Exactly solvable pieces for the spin-1 Heisenberg model on a modulated face-centred cubic lattice, J = (−1, 3/4, 1, 1/3)

Spins 1 sit on an infinite face-centred cubic lattice with a periodic pattern of couplings. Its 3D cell has four sites (A1, A2, B1, B2), and A1(1,0,0) is A1 shifted by (1,0,0) cells. Each cell's 24 bonds form four symmetry classes:
class 1, J₁ = −1: A1–A1(1,0,0), A2–A2(0,1,0) (making chains)
class 2, J₂ = 3/4: A1–B1, A1–B1(1,0,0), A1–B1(0,−1,0), A1–B1(1,−1,0), A1–B2, A1–B2(−1,0,0), A1–B2(0,−1,0), A1–B2(−1,−1,0), A2–B1(0,0,1), A2–B1(1,0,1), A2–B1(0,−1,1), A2–B1(1,−1,1), A2–B2, A2–B2(−1,0,0), A2–B2(0,−1,0), A2–B2(−1,−1,0) (making a connected net)
class 3, J₃ = 1: A1–A1(0,1,0), A2–A2(1,0,0) (making chains)
class 4, J₄ = 1/3: B1–B1(1,0,0), B1–B1(0,1,0), B2–B2(1,0,0), B2–B2(0,1,0) (making sheets)
H = Σ J Sᵢ·Sⱼ counts each bond once, with ħ = 1. Bound the ground-state energy per site, e.

Decimal bounds are rounded outwards (lower ones down, upper ones up). Gaps and percentages come from the printed numbers.

Let cₖ be the mean of ⟨S·S⟩ over class k. The classes have 1/2, 4, 1/2 and 1 bonds per site, so e = −(1/2)c₁ + 3c₂ + (1/2)c₃ + (1/3)c₄. An operator inequality on a small piece, averaged over its symmetry copies, constrains c₁, c₂, c₃ and c₄ in any state. Minimizing e under such constraints gives a lower bound. A piece's sites are numbered as listed, and a sum of spins shares its letter with its quantum number.

Single bonds allow −2 ≤ c₁, c₂, c₃, c₄ ≤ 1, so e ≥ −49/6, with the optimum c = (1, −2, −2, −2).

Stars.
(a) On the eight-arm star {A1, B1, B2, B1(1,0,0), B1(0,−1,0), B2(−1,0,0), B2(0,−1,0), B1(1,−1,0), B2(−1,−1,0)}, K = S₂+…+S₉ and T = S₁+K give S₁·K = (1/2)T(T+1) − (1/2)K(K+1) − 1, with minimum −9 at (K, T) = (8, 7) (next −8 at (7, 6), then −7 at (6, 5)). Its eight bonds of class 2 give 8c₂ ≥ −9, which the last optimum's −16 violates.
(b) On the ten-arm star {A1, B1, B2, A1(0,1,0), A1(0,−1,0), B1(1,0,0), B1(0,−1,0), B2(−1,0,0), B2(0,−1,0), B1(1,−1,0), B2(−1,−1,0)}, K = S₂+…+S₁₁ and T = S₁+K give S₁·K = (1/2)T(T+1) − (1/2)K(K+1) − 1, with minimum −11 at (K, T) = (10, 9) (next −10 at (9, 8), then −9 at (8, 7)). Its bonds 1–2, 1–3, 1–6, 1–7, 1–8, 1–9, 1–10, 1–11 (class 2) and 1–4, 1–5 (class 3) give 8c₂ + 2c₃ ≥ −11, which the last optimum's −20 violates.
(c) On the twelve-arm star {B1, A1, A1(−1,0,0), A1(0,1,0), A2(0,0,−1), B1(1,0,0), B1(−1,0,0), B1(0,1,0), B1(0,−1,0), A1(−1,1,0), A2(−1,0,−1), A2(0,1,−1), A2(−1,1,−1)}, K = S₂+…+S₁₃ and T = S₁+K give S₁·K = (1/2)T(T+1) − (1/2)K(K+1) − 1, with minimum −13 at (K, T) = (12, 11) (next −12 at (11, 10), then −11 at (10, 9)). Its eight class-2 and four class-4 bonds give 8c₂ + 4c₄ ≥ −13, which the last optimum's −24 violates.
By c₁ ≤ 1, (a), (b) and (c), e = (1/2)(−c₁) + (1/24)(8c₂) + (1/4)(8c₂ + 2c₃) + (1/12)(8c₂ + 4c₄) ≥ −1/2 − 3/8 − 11/4 − 13/12 = −113/24, now at c = (1, −9/8, −1, −1).

Simplices.
(d) On the tetrahedron {A1, B1, A1(0,1,0), B1(1,0,0)}, T = S₁+S₂+S₃+S₄ gives S₁·S₂ + S₁·S₃ + S₁·S₄ + S₂·S₃ + S₂·S₄ + S₃·S₄ = (1/2)T(T+1) − 4, with minimum −4 at T = 0 (next −3 at 1, then −1 at 2). Its bonds 1–2, 1–4, 2–3, 3–4 (class 2), 1–3 (class 3) and 2–4 (class 4) give 4c₂ + c₃ + c₄ ≥ −4, which the last optimum's −13/2 violates.
By c₁ ≤ 1, c₄ ≤ 1, (a) and (d), e = (1/2)(−c₁) + (1/6)(−c₄) + (1/8)(8c₂) + (1/2)(4c₂ + c₃ + c₄) ≥ −1/2 − 1/6 − 9/8 − 2 = −91/24, now at c = (1, −9/8, −1/2, 1).

Complete multipartite pieces gain nothing, as c = (1, −9/8, −1/2, 1) still satisfies all 12 inequalities kept for these pieces, which aren't listed here.

Pieces with weighted inner bonds.
(e) On the 6-site piece {A1, A1(0,1,0), B1, B1(1,0,0), B2, B2(−1,0,0)}, K = S₁+S₂, L = S₃+S₄, M = S₅+S₆, N = L+M and T = K+N give 3K·N + 3S₅·S₆ + 3S₃·S₄ + 4S₁·S₂ = (3/2)T(T+1) − (3/2)N(N+1) + (3/2)M(M+1) + (3/2)L(L+1) + (1/2)K(K+1) − 20, with minimum −20 at (K, L, M, N, T) = (0, 0, 0, 0, 0), (2, 1, 1, 2, 0), (2, 1, 2, 3, 1) and (2, 2, 2, 4, 2) (next −19 at (1, 0, 1, 1, 0) and (1, 1, 1, 2, 1)), up to swapping like groups of sites. Its eight class-2, one class-3 and two class-4 bonds, counted with their weights, give 24c₂ + 4c₃ + 6c₄ ≥ −20, which the last optimum's −23 violates.
(f) On the four-triangle windmill {A1, B1, B1(0,−1,0), B2, B2(0,−1,0), B1(1,0,0), B1(1,−1,0), B2(−1,0,0), B2(−1,−1,0)}, K = S₂+S₃, L = S₄+S₅, M = S₆+S₇, N = S₈+S₉, P = K+L+M+N and T = S₁+P give 2S₁·P + S₈·S₉ + S₆·S₇ + S₄·S₅ + S₂·S₃ = T(T+1) − P(P+1) + (1/2)N(N+1) + (1/2)M(M+1) + (1/2)L(L+1) + (1/2)K(K+1) − 10, with minimum −14 at (K, L, M, N, P, T) = (1, 1, 1, 1, 4, 3), (1, 1, 1, 2, 5, 4), (1, 1, 2, 2, 6, 5), (1, 2, 2, 2, 7, 6) and (2, 2, 2, 2, 8, 7) (next −13), up to swapping like groups of sites. Its eight class-2 and four class-4 bonds, counted with their weights, give 16c₂ + 4c₄ ≥ −14, which the last optimum's −14 just meets.
(g) The four-triangle windmill {B1, A1, A1(0,1,0), A1(−1,0,0), A1(−1,1,0), A2(0,0,−1), A2(−1,0,−1), A2(0,1,−1), A2(−1,1,−1)} has the levels of (f). Its eight class-2 and four class-3 bonds, counted with their weights, give 16c₂ + 4c₃ ≥ −14, which the last optimum's −20 violates.
By c₁ ≤ 1, (e), (f) and (g), e = (1/2)(−c₁) + (1/48)(24c₂ + 4c₃ + 6c₄) + (5/96)(16c₂ + 4c₄) + (5/48)(16c₂ + 4c₃) ≥ −1/2 − 5/12 − 35/48 − 35/24 = −149/48, now at c = (1, −15/16, 1/4, 1/4).

Trial states give upper bounds.
Put B1 and B2 down and A1 and A2 up in every cell. Then 0 of 2, 16 of 16, 0 of 2 and 0 of 4 bonds are antiparallel, so c = (1, −1, 1, 1) and e ≤ −8/3 < −2.6666.
On each antiparallel bond, with i up and j down, now apply exp(−2iθ SˣᵢSʸⱼ), and write s = sin θ, u = cos θ. These gates commute, and a partner of spin S shortens a site's mean spin by u^(2S). Summing 2S over a site's partners gives m = 16. With g = uᵐ⁻¹, a gated bond's ⟨S·S⟩ is multiplied by gᵢgⱼ + s(gᵢ + gⱼ), and any other's by u^(2S) for each partner that its ends don't share:
  c₁ = u¹⁶
  c₂ = −u³⁰ − 2su¹⁵
  c₃ = u¹⁶
  c₄ = u¹⁶
At s = 0.07, c ≈ (0.9615, −1.0639, 0.9615, 0.9615) and e ≤ −2.8712.

Each row keeps the pieces above it, except in the last column. Gaps run from the exact fractions above to the −2.8712 of the gated state, relative to its magnitude.
pieces added | inequalities kept for these pieces (the strongest for each left side) | e ≥ | gap | e ≥ from these and single bonds
single bonds | 8 | −8.1667 | 184% | −8.1667
stars | 27 | −4.7084 | 64% | −4.7084
simplices | 5 | −3.7917 | 32% | −4.1667
complete multipartite pieces | 12 | −3.7917 | 32% | −5.6250
pieces with weighted inner bonds | 417 | −3.1042 | 8.1% | −3.1042
The last column also rests on:
  3c₂ + c₃ + 2c₄ ≥ −8, from equal weights on the complete bipartite graph of 2 + 3 sites {A1, B1, A1(0,1,0), B1(1,0,0), B1(0,−1,0)}
  8c₂ ≥ −10, from equal weights on the complete bipartite graph of 2 + 4 sites {A1, A2, B2, B2(−1,0,0), B2(0,−1,0), B2(−1,−1,0)}
  for simplices, e = (1/2)(−c₁) + (1/4)(−c₃) + (5/12)(−c₄) + (3/4)(4c₂ + c₃ + c₄) ≥ −1/2 − 1/4 − 5/12 − 3 = −25/6
  for complete multipartite pieces, e = (1/2)(−c₁) + (1/3)c₃ + (1/6)(3c₂ + c₃ + 2c₄) + (5/16)(8c₂) ≥ −1/2 − 2/3 − 4/3 − 25/8 = −45/8
Of the inequalities kept in all rows together, 452 aren't printed above, as no bound in the table needs them.

So −3.1042 ≤ e ≤ −2.8712. The gated state leaves slack 0.0385 in c₁ ≤ 1, 4.0814 in (e), 0.8236 in (f) and 0.8236 in (g). Multiplied by 1/2, 1/48, 5/96 and 5/48, that is 8.3%, 36.5%, 18.4% and 36.8% of the gap of 0.2330. With e ≤ −2.8712, single bonds and the lettered inequalities force c₁ ≥ 0.534; −1.125 ≤ c₂ ≤ −0.518; c₃ ≥ −1.428; c₄ ≥ −0.310.

Varying J₄ alone also uses:
  6c₂ + c₃ + 4c₄ ≥ −8, from weights 2 (1–2, 1–3, 1–4, 1–5) and 1 (3–4, 3–5, 4–5) on the 5-site piece {B1, B1(−1,0,0), A1, A1(0,1,0), B1(1,0,0)}
The bound is then a broken line:
J₄ | optimal c | e ≥
0 to 1/4 | (1, −9/8, 1, 1) | −27/8 + J₄
1/4 to 3/4 | (1, −15/16, 1/4, 1/4) | −51/16 + (1/4)J₄
3/4 to 2 | (1, −2/5, −4/5, −6/5) | −21/10 − (6/5)J₄